Weighted cluster bounds for the Hubbard model with exchange on a two-dimensional net with 8-rings and two sites per cell at n = 1

Spin-½ electrons move on an infinite two-dimensional lattice with sites A and B in each cell. Each cell's bonds, with the far end's cell offset in brackets, are of two types:
  α: A–B
  β: A–A(0,1), B–B(1,1)
Each site has three bonds.

  H = Σ_bonds [−t T_ij + J S_i·S_j] + Σ_sites (U/2) q_i²,

with T_ij = Σ_σ (c†_iσ c_jσ + h.c.), q_i = n_i − 1 and S_i the spin at i. Here t = 1, J = 0.5 and U = 3. There is n = 1 electron per site, and e is the ground-state energy per site. How well do clusters of 2 to 8 sites bound e from below?

Bounds are rounded outwards (lower ones down, upper ones up), and levels are rounded down unless marked “about”. Unless stated otherwise, gaps and percentages come from the printed numbers.

Single bonds. Sharing each site's terms equally among its bonds writes H as a sum of two-site operators h.
  α, 1 per cell: h = −T_12 + 0.5 S_1·S_2 + 0.5(q_1² + q_2²). Its covalent and even ionic singlets form [[−0.375, −2], [−2, 1]]. With N = 0 to 4 electrons the lowest levels are 1, −0.5, 0.3125 − 0.0625√1145 ≥ −1.8024, −0.5 and 1.
  β, 2 per cell: the same h as α.
The minima add, so e ≥ [−1.8024 + 2 × (−1.8024)]/2 = −2.7036.

Upper bounds come from trial states. Uncorrelated sites, filled at random so as to minimize just the on-site terms, have energy 0. A Hartree–Fock state in a doubled cell (local spins up to 0.31, hardly any net spin) gives e ≤ −0.9370. Separate strips holding 8/9 of the bonds, in matrix-product states of bond dimension 120, give e ≤ −0.9427. A gap is the distance from a lower bound to −0.9427, relative to the energy 0.9427 gained over the uncorrelated sites.

Anderson's clusters. Averaging a ground state over the lattice's symmetries keeps its energy and gives equivalent terms equal means. All sites are equivalent. So if a cluster operator h has the same total coefficient, for each type of term, as one cell of H, then 2e = ⟨h⟩, which is at least the lowest level λ of h over all sectors of particle number and Sᶻ. Particle–hole symmetry makes a chemical potential unnecessary. A cluster's means refer to the lowest state of h, or to a mixture if there are several. The table gives the lower bound on e when each total is shared equally, and when the shares are optimized. Sites are named by position, so B10 is site B of cell (1,0).
row | sites | shape | bonds | largest sector | equal weights | optimized | gap | seconds
(a) | A00 B00 A01 | path | 1α 1β | 9 | −1.9663 | −1.8400 | 95% | <0.1
(b) | A00 B00 A01 B01 | path | 2α 1β | 36 | −1.9944 | −1.8322 | 94% | <0.1
(c) | A00 A01 B01 A02 | star | 1α 2β | 36 | −1.4501 | −1.2858 | 36% | <0.1
(d) | A00 B00 A01 B01 B11 | path | 2α 2β | 100 | −1.8664 | −1.7591 | 87% | 0.2
(e) | A00 B00 A01 B01 A02 | tree | 2α 2β | 100 | −1.5573 | −1.2841 | 36% | 0.3
(f) | A00 B00 A01 B01 A11 B11 | path | 3α 2β | 400 | −1.8968 | −1.7578 | 86% | 0.4
(g) | B00 A10 A11 B11 A12 B22 | tree | 1α 4β | 400 | −1.4045 | −1.2663 | 34% | 0.2
(h) | A00 B00 A01 B01 A11 B11 A12 | path | 3α 3β | 1225 | −1.8276 | −1.7455 | 85% | 2
(i) | A00 B00 A10 A11 B11 A12 B22 | tree | 2α 4β | 1225 | −1.5290 | −1.2611 | 34% | 1
(j) | A00 B00 A01 B01 A11 B11 A12 B12 | 8-ring | 4α 4β | 4900 | −1.7381 | −1.7381 | 84% | 2
(k) | B01 A10 A11 B11 A12 B12 A13 B23 | tree | 2α 5β | 4900 | −1.4250 | −1.2263 | 30% | 12
With equal weights (b), (d), (e), (f), (h), (i), (j) and (k) each lose to some smaller cluster. Optimized, (c) with 4 sites beats every equal-weight row. At equal size, optimized (k) beats (j) despite having fewer bonds.

Number the sites as listed, from 1. Row (a) has bonds α 12, β 13. Its optimized weights round to
  h = −T_12 − 2 T_13 + 0.5 S_1·S_2 + S_1·S_3 + 2.42 q_1² − 0.05 q_2² + 0.63 q_3².
With 0, 1, 2, … electrons the lowest levels are about 3.00, −0.90, −3.680, −3.680, −3.680, −0.90, 3.00. The proved minimum gives e ≥ −3.6801/2 ≥ −1.8401. A separate certificate, not shown, has less rounded coefficients, and its own minimum over all particle numbers gives −1.8400.

Row (e) has bonds α 12 34, β 13 35. Its optimized weights round to
  h = −0.05 T_12 − 0.95 T_34 − 1.04 T_13 − 0.96 T_35 − 0.07 S_1·S_2 + 0.57 S_3·S_4 + 0.45 S_1·S_3 + 0.55 S_3·S_5 + 0.21 q_1² + 2.86 q_3² − 0.04 q_4² − 0.03 q_5².
The levels are about 3.00, −0.67, −2.46, −2.566, −2.568, −2.568, −2.568, −2.566, −2.46, −0.67, 3.00. The proved minimum gives e ≥ −2.5685/2 ≥ −1.2843. A separate certificate with less rounded coefficients gives −1.2841.

Row (g) has bonds α 34, β 14 23 35 46. Its optimized weights round to
  h = −T_34 − 2(T_14 + T_23 + T_35 + T_46)/4 + 0.5 S_3·S_4 + (S_1·S_4 + S_2·S_3 + S_3·S_5 + S_4·S_6)/4 − 0.05(q_1² + q_2² + q_5² + q_6²)/4 + 3.05(q_3² + q_4²)/2.
The levels are about 3.00, 0.29, −1.81, −2.15, −2.531, −2.530, −2.532, −2.530, −2.531, −2.15, −1.81, 0.29, 3.00. The proved minimum gives e ≥ −2.5325/2 ≥ −1.2663.

Row (i) has bonds α 12 45, β 25 34 46 57. In its certificate, h is the sum over rows of the coefficient times the average of the operators.
operators | equal share | mean at equal shares (uncertified) | optimized coefficient, rounded
T_ij on α bonds, total −1:
  T_12 | 1/2 | 1.65 | −0.05
  T_45 | 1/2 | 0.62 | −0.95
T_ij on β bonds, total −2:
  T_25 | 1/4 | 0.72 | −0.58
  T_34, T_46 | 1/2 | 1.20 | −0.9
  T_57 | 1/4 | 1.55 | −0.52
q_i², total 3:
  q_1² | 1/7 | 0.27 | 0
  q_2² | 1/7 | 0.31 | 0.22
  q_3², q_6² | 2/7 | 0.20 | −0.04
  q_4² | 1/7 | 0.34 | 1.22
  q_5² | 1/7 | 0.33 | 1.5
  q_7² | 1/7 | 0.27 | 0.1
S_i·S_j on α bonds, total 0.5:
  S_1·S_2 | 1/2 | −0.47 | −0.05
  S_4·S_5 | 1/2 | −0.07 | 0.55
S_i·S_j on β bonds, total 1:
  S_2·S_5 | 1/4 | −0.10 | 0.16
  S_3·S_4, S_4·S_6 | 1/2 | −0.29 | 0.65
  S_5·S_7 | 1/4 | −0.42 | 0.19
The levels are about 3.00, 0.46, −1.55, −1.98, −2.41, −2.514, −2.522, −2.523, −2.522, −2.514, −2.41, −1.98, −1.55, 0.46, 3.00. The proved minimum gives e ≥ −2.5227/2 ≥ −1.2614. A separate certificate with less rounded coefficients gives −1.2611. Equal weights let ⟨T_12⟩ exceed ⟨T_45⟩ by 1.03, and the optimum brings both to about 0.98.

Reweighting (i) gains 0.2679, or 46% of its gap at equal weights. By the unrounded bounds of separate runs, reweighting only S_i·S_j gives 51% of that gain, only T_ij gives 41% and only q_i² gives 18%. Reweighting all but S_i·S_j gives 94%, all but T_ij gives 74% and all but q_i² gives 61%.

The gap 0.3184 of (i) splits among the terms of H by the difference of their uncertified means:
term | coefficient per site | mean in the bound | in the best trial state | part of the gap
T_ij on α bonds | −0.5 | 0.9823 | 0.9687 | 0.0068
T_ij on β bonds | −1 | 1.0489 | 0.6451 | 0.4038
q_i² | 1.5 | 0.2963 | 0.2315 | −0.0972
S_i·S_j on α bonds | 0.25 | −0.2131 | −0.2914 | −0.0196
S_i·S_j on β bonds | 0.5 | −0.2245 | −0.1755 | 0.0245
These approximate parts add up to 0.3183.

Result: −1.2263 ≤ e ≤ −0.9427, a gap of 30%. The lower bound comes from row (k), by a separate certificate that is not shown.